Bazley's bounds for two particles on a sphere, with van der Waals repulsion

Two spin-½ fermions on the surface of a sphere in ℝ³ have H = −½(∇₁² + ∇₂²) + V, with V = 30/r⁶ along the chord r, for unit radius. E is the lowest level of symmetry ¹S, whose states are functions of r alone.

Bounds are rounded outwards (lower ones down, upper ones up). Gaps come from the printed numbers.

Write the state as f(r) times the free state with orbital momenta 0 and 0. On f, H = K + V, and means ⟨…⟩ have the weight r on [0, 2]. Here Krᵏ = ¼k(k + 2) rᵏ − k² rᵏ⁻², so Kr² = −4 + 2r². ⟨Krᵏ⟩ = 0 gives ⟨r²⟩ = 2, ⟨r⁴⟩ = 16/3, ⟨r⁶⟩ = 16, ⟨r⁸⟩ = 256/5 and ⟨r¹⁰⟩ = 512/3.

K has eigenfunctions f₀ = 1 and f₁ = 1 − (1/2)r², at 0 and 2, and ⟨f₁²⟩ = ⟨1 − r² + (1/4)r⁴⟩ = 1 − 2 + 4/3 = 1/3. If P projects on the first n, Schwarz's inequality gives Bazley's V ≥ P(PV⁻¹P)⁻¹P. K plus this smaller operator is an n × n matrix with all other levels untouched, so its levels are lower bounds. V⁻¹ = r⁶/30 needs
⟨f₀|r⁶|f₀⟩ = ⟨r⁶⟩ = 16
⟨f₀|r⁶|f₁⟩ = ⟨r⁶ − (1/2)r⁸⟩ = 16 − 128/5 = −48/5
⟨f₁|r⁶|f₁⟩ = ⟨r⁶ − r⁸ + (1/4)r¹⁰⟩ = 16 − 256/5 + 128/3 = 112/15.
Normalized, V⁻¹ ≈ [[0.5333, −0.5543], [−0.5543, 0.7467]], which is inverted before rounding.
n = 1 gives the level 30/16 ≈ 1.875 < 2, so E ≥ 1.875.
For n = 2, inverting and adding K gives [[8.203, 6.089], [6.089, 7.859]], with lowest eigenvalue 8.031 − √(0.172² + 6.089²) ≈ 1.940 < 6, so E ≥ 1.939.

Against the weight's r, ⟨r⁻⁶⟩ diverges, so first-order theory gives no upper bound. Here are the bounds on E, with gaps relative to V's shift of this level, about 2.11.
n | lower | below the final upper bound
1 | 1.875 | 11%
2 | 1.939 | 8.0%
4 | 2.1045 | 0.19%
8 | 2.108381 | 0.0034%
16 | 2.10845273 | 1.7×10⁻⁵%
32 | 2.10845308291 | 1.4×10⁻⁸%
Inner projections and Rayleigh–Ritz on 24 powers of r, odd ones included and the trial ones starting at r³ (0.40 s), give 2.10845308256 ≤ E ≤ 2.10845308321. Altogether 2.10845308291 ≤ E ≤ 2.10845308321.